Ground-state phase diagram of the hard-core lattice gas on the hexagonal lattice of chains

The infinite hexagonal lattice of chains consists of the integer points (x, y, z), with metric R² = 3x² + 3xy + 3y² + 2z². Each site has an occupation n = 0 or 1, and H = Σ V nᵢnⱼ − Σ μ nᵢ, counting each pair once, with couplings labelled by symmetry class. No two particles may form a pair of class 1, 2, 3 or 4.

class | R² | example | pairs per site
1 | 2 | (0,0,0) to (0,0,1) | 1
2 | 3 | (0,0,0) to (1,0,0) | 3
3 | 5 | (0,0,0) to (1,0,1) | 6
4 | 8 | (0,0,0) to (0,0,2) | 1
6 | 11 | (0,0,0) to (1,0,2), Δz = ±2 | 6
6′ | 11 | (0,0,0) to (1,1,1), Δz = ±1 | 6

Bound the ground-state energy per site, E₀, for all real V₆, V₆′ and μ.

With spatial averages θ = ⟨n⟩ and P = ⟨nᵢnⱼ⟩, the energy per site is E = −μθ + 6V₆P₆ + 6V₆′P₆′. An inequality that holds in every state of a small cluster can be averaged over all the cluster's symmetry images. That makes it a linear constraint on these moments in any configuration, periodic or not. Below, a, b, c, … are the values on a cluster's sites, in order, and brackets give the classes of their pairs.

On the tetrahedron a (1,0,0), b (0,1,0), c (0,0,1), d (1,1,2) [ab, ac, bc excluded; ad, bd in class 6; cd in 6′], the integer N = a+b+c−d has ⟨N⟩ = 2θ and ⟨N²⟩ = 4θ − 4P₆ − 2P₆′, so N(N−1) ≥ 0 gives L₁ = θ − 2P₆ − P₆′ ≥ 0.
On the 9-site cluster a (0,0,0), b (1,0,0), c (0,1,0), d (0,0,1), e (1,0,1), f (0,1,1), g (0,0,2), k (1,0,2), l (0,1,2) [ab, ac, ad, ae, af, ag, bc, bd, be, bf, bk, cd, ce, cf, cl, de, df, dg, dk, dl, ef, eg, ek, el, fg, fk, fl, gk, gl, kl excluded; ak, al, bg, bl, cg, ck in 6], N = a+b+c+d+e+f+g+k+l has ⟨N⟩ = 9θ and ⟨N²⟩ = 9θ + 12P₆, so (N−1)(N−2) ≥ 0 gives L₂ = 1 − 9θ + 6P₆ ≥ 0.
On a (0,0,0), b (1,0,0), c (0,1,0), d (1,1,0), e (2,−1,1), f (0,0,1), g (1,1,1), k (−1,2,1), l (0,0,2), m (1,0,2), o (0,1,2), p (1,1,2), add these lines, whose means follow the arrows:
  a + d + e + f + g + k + l + p → 8θ
  −(am + ao + bl + bp + cl + cp + dm + do) → −8P₆
  −(ae + ak + de + dk + el + ep + kl + kp) − 2(ag + df + fp + gl) → −16P₆′
  ad + lp − 2fg → 0, in a further class 5, with R² = 9
Over 98 allowed states the least sum is 0, so L₃ = θ − P₆ − 2P₆′ ≥ 0.

These, with the obvious P₆ ≥ 0 and P₆′ ≥ 0, enclose a polytope with 5 vertices. As E is linear, its least value at a vertex bounds E₀ from below.

vertex | k with Lₖ = 0 | θ | P₆ | P₆′ | E
I | 1, 3 | 0 | 0 | 0 | 0
II | 1, 2 | 1/6 | 1/12 | 0 | (3V₆ − μ)/6
III | 1, 2, 3 | 1/7 | 1/21 | 1/21 | (2V₆ + 2V₆′ − μ)/7
IV | 2, 3 | 1/9 | 0 | 1/18 | (3V₆′ − μ)/9
V | 2 | 1/9 | 0 | 0 | −μ/9

Periodic structures realize these:
I: the empty lattice.
II: particles only where 2x − 2y − z ≡ 0 mod 6 (6-site cell, space group R-3m).
III: particles only where 3x − y + 2z ≡ 0 mod 7 (7-site cell, space group C2/m).
IV: particles only at (0,0,0), with periods (2,−1,−1), (1,1,1), (1,−2,1) (9-site cell, space group R-3m).
V: particles only at (0,0,0), with periods (1,1,0), (−1,2,0), (0,0,3) (9-site cell, space group P6/mmm).

As all 5 are realized, the bound is always exact. A realized vertex is a ground state wherever no adjacent vertex (in brackets) is lower:
I: 3V₆ ≥ μ (II), 2V₆ + 2V₆′ ≥ μ (III), 3V₆′ ≥ μ (IV), μ ≤ 0 (V).
II: μ ≥ 3V₆ (I), 12V₆′ + μ ≥ 9V₆ (III), μ ≥ 9V₆ (V).
III: μ ≥ 2V₆ + 2V₆′ (I), 9V₆ ≥ 12V₆′ + μ (II), 3V₆′ + 2μ ≥ 18V₆ (IV).
IV: μ ≥ 3V₆′ (I), 18V₆ ≥ 3V₆′ + 2μ (III), V₆′ ≤ 0 (V).
V: μ ≥ 0 (I), 9V₆ ≥ μ (II), V₆′ ≥ 0 (IV).

The last table starts from the box in which each moment has its own range, and admits the Lₖ by cluster size. It counts the region's vertices and those that a structure realizes. The searches whose results were kept took 0.1 s, with candidate clusters and inequalities already listed.

inequalities | vertices | realized | relative volume
none | 8 | 1 | 8160
up to 4 sites | 4 | 1 | 680
up to 9 sites | 4 | 3 | 1.40
up to 12 sites | 5 | 5 | 1.00